Anticommutation bounds for the Kitaev–Ising model on a 9-site fragment of the honeycomb lattice

With Pauli matrices X, Y, Z on 9 sites, H is the sum of
−ZᵢZⱼ − 3XᵢXⱼ on i–j = 2–3, 4–5, 6–9
−ZᵢZⱼ − 3YᵢYⱼ on i–j = 3–6, 4–7, 5–8
−4ZᵢZⱼ on i–j = 1–4, 2–5, 8–9
Bound its lowest eigenvalue E₀.

Bounds, including those on the stars' eigenvalues, are rounded outwards (lower ones down, upper ones up). Percentages come from the printed bounds.

The 15 terms alone give E₀ ≥ −6×1 − 6×3 − 3×4 = −36. If strings P anticommute in pairs, (Σ cP)² = Σ c². Split H into such groups, and add up their minima:
  −3X₂X₃ − 4Z₂Z₅ ≥ −5
  −3X₄X₅ − 3Y₄Y₇ − 4Z₁Z₄ ≥ −√34
  −3X₆X₉ − 3Y₃Y₆ ≥ −√18
  −3Y₅Y₈ − 4Z₈Z₉ ≥ −5
  the 6 terms left, one by one, ≥ −6
So E₀ ≥ −6×1 − 2×5 − √34 − √18 ≥ −26.074.

Halving some terms between two groups does better:
  −Z₂Z₃ − 1.5Y₃Y₆ ≥ −√3.25
  −1.5X₂X₃ − Z₃Z₆ ≥ −√3.25
  −1.5X₂X₃ − 2Z₂Z₅ ≥ −2.5
  −Z₄Z₅ − 1.5Y₅Y₈ ≥ −√3.25
  −1.5X₄X₅ − 3Y₄Y₇ − 4Z₁Z₄ ≥ −√27.25
  −1.5X₄X₅ − 1.5Y₅Y₈ − 2Z₂Z₅ ≥ −√8.5
  −Z₆Z₉ − 1.5Y₃Y₆ ≥ −√3.25
  −3X₆X₉ − 4Z₈Z₉ ≥ −5
  −Z₄Z₇ ≥ −1
  −Z₅Z₈ ≥ −1
So E₀ ≥ −4×√3.25 − 2.5 − √27.25 − √8.5 − 5 − 2×1 ≥ −24.847.

Or split H into stars, each with half of each of one site's bonds. Their lowest eigenvalues are at least −2 for {1,7}, −3.001 for {2,8,9}, −2.68 for {3,6} and −3.779 for {4,5}, so E₀ ≥ −25.921.

From above, take a stabilizer state with Z₄Z₅ = Z₃Z₆ = Y₃Y₆ = Z₄Z₇ = Z₅Z₈ = Z₁Z₄ = Z₂Z₅ = Z₈Z₉ = +1. The other 7 terms average 0, as each anticommutes with one of these (Z₂Z₃ with Y₃Y₆, X₂X₃ with Z₃Z₆, X₄X₅ with Z₄Z₇, Z₆Z₉ with Y₃Y₆, X₆X₉ with Z₃Z₆, Y₄Y₇ with Z₄Z₅, Y₅Y₈ with Z₄Z₅). So E₀ ≤ −3×4 − 3 − 4×1 = −19.

Diagonalization certifies −22.85820 ≤ E₀ ≤ −22.85819. Relative to that upper bound, the groups are 8.7% off, the stars 13% and the stabilizer state 17%. A moment bound minimizes ⟨H⟩ requiring only ⟨O†O⟩ ≥ 0, for O in the span of 1 and:
  the 27 single Paulis (60 moments after symmetry): no gain over −36
  the 15 terms, knowing only which anticommute (Lovász): E₀ ≥ −24.469, 7.0% off
  the terms, with their true products (101 moments): E₀ ≥ −24.469, 7.0% off
  + all strings on a site or bond (303 moments, 0.1 s): E₀ ≥ −23.258, 1.7% off
  + products of touching terms (541 moments, 0.2 s): E₀ ≥ −22.950, 0.40% off
  + products of any two terms (1136 moments, 1 s): E₀ ≥ −22.8595, 0.0057% off

Uncertified means of each type of term:
term | Lovász | last relaxation | a ground state
ZZ on 2–3, 4–5, 6–9 | 0.713 | 0.683 | 0.683
XX | 0.523 | 0.441 | 0.440
ZZ on 3–6, 4–7, 5–8 | 0.886 | 0.887 | 0.888
YY | 0.643 | 0.527 | 0.527
ZZ on 1–4, 2–5, 8–9 | 0.765 | 0.786 | 0.786